Four bosons in a harmonic trap with a dimple, in one dimension

Four bosons (ħ = m = 1) move in the continuum on the whole line, in the potential v(x) = 0.125x² − exp(−x²/0.25). They have the Gaussian repulsion w(r) = 2 exp(−4r²). E is the lowest level, and E′ the second level.

Bounds, including those on v, orbital energies and Onsager's cost, are rounded outwards (lower ones down, upper ones up). Gaps come from the printed numbers.

Cutting the line at ±7 with Neumann conditions can only lower E, and v ≥ 6.124 outside. With one, two, three or four particles out there, their repulsion dropped and the rest bounded as below, the energy is at least 0.867 + 6.124 = 6.991, 0.202 + 2 × 6.124 = 12.450, −0.150 + 3 × 6.124 = 18.222 or 4 × 6.124 = 24.496. So a lower bound for |x| < 7 holds on the whole line, up to 6.991.

Inside the cuts, orbitals 1 to 4 have energies of at least −0.150, 0.708, 1.137, 1.702. Dropping w gives E ≥ −4 × 0.150 = −0.600.

Onsager: w is positive definite, so the four particles with countercharges 0.5, 0.9, 0.9 and 0.5 at −1.75, −0.5, 0.5 and 1.75 have energy ≥ 0, self-terms included. In place of their repulsion, v gains 0.5w(|x + 1.75|) + 0.9w(|x + 0.5|) + 0.9w(|x − 0.5|) + 0.5w(|x − 1.75|), at a cost of ½(4 + 0.5² + 0.9² + 0.9² + 0.5²)w(0) + 0.81w(1) + 0.9w(1.25) + 0.9w(2.25) + 0.25w(3.5) ≤ 6.154. The new levels inside the cuts give E ≥ 4 × 1.116 − 6.154 = −1.690, worse than dropping w.

A preliminary trial state gives E ≤ 1.92. Bazley's inequality w ≥ P[P(w + c)⁻¹P]⁻¹P − c holds for any projection P and shift c > 0. If P keeps the orbital products with energy under the cutoff 1.92 + 6c, all others stay at or above 1.92, and a finite matrix gives the bound. Projected singly, the pairs in the orbitals (1,1,1,1), even or odd under exchange, would trade means for harmonic means:
pair | number | ⟨w⟩ | 1/⟨1/(w + 0.2)⟩ − 0.2
(1,1) even | 6 | 0.664 | 0.194
First order is about −0.600 + 6 × 0.664 ≈ 3.384. The cutoff 3.12 keeps 21 states and gives 0.936. The best trial state's main configurations in the first eight orbitals have these uncertified weights.
orbitals | energy | in that matrix's lowest state | in the best trial state
(1,1,1,3) | −3 × 0.150 + 1.137 = 0.687 | 0.2745 | 0.4550
(1,1,1,1) | −4 × 0.150 = −0.600 | 0.6782 | 0.3728
(1,1,2,2) | −2 × 0.150 + 2 × 0.708 = 1.116 | 0.0331 | 0.0858
(1,1,3,3) | −2 × 0.150 + 2 × 1.137 = 1.974 | 0.0030 | 0.0502
(1,2,2,3) | −0.150 + 2 × 0.708 + 1.137 = 2.403 | 0.0005 | 0.0056
(1,1,4,4) | −2 × 0.150 + 2 × 1.702 = 3.104 | 0.0009 | 0.0039
(1,2,3,4) | −0.150 + 0.708 + 1.137 + 1.702 = 3.397 | left out | 0.0035
all others | – | 0.0098 | 0.0232

Rayleigh–Ritz with walls at ±7 gives upper bounds, and gaps are relative to w's effect, 2.46.
c | cutoff | Neumann states | lower | upper | gap | time
0.2 | 3.12 | 21 | 0.93 | 1.98 | 43% | 70 ms
0.5 | 4.92 | 63 | 1.38 | 1.92 | 22% | 80 ms
1 | 7.92 | 262 | 1.67 | 1.88 | 8.5% | 0.15 s
2 | 13.92 | 1595 | 1.815 | 1.859 | 1.8% | 2.5 s
At the fixed cutoff 7.92, c = 0.05 gives 0.99, c = 0.5 gives 1.56, c = 1 gives 1.67 and c = 1.1 gives only the omitted states' 7.92 − 6 × 1.1 = 1.32. Altogether 1.815 ≤ E ≤ 1.859.

The same method encloses the other states.
state | bound without w (inside the cuts) | main orbitals and weight | lower | upper | minus E
second level | 0.258 | (1,1,1,2), 51% | 2.308 | 2.395 | [0.449, 0.580]
third level | 0.687 | (1,1,3,3), 26% | 2.689 | 2.770 | [0.830, 0.955]

Other repulsions give:
w | E | E′ − E
0.2 exp(−4r²) | [−0.2245, −0.2201] | [0.7835, 0.7914]
0.5 exp(−4r²) | [0.262, 0.281] | [0.680, 0.716]
exp(−4r²) | [0.905, 0.953] | [0.552, 0.644]
3 exp(−4r²) | [2.22, 2.48] | [0.27, 0.79]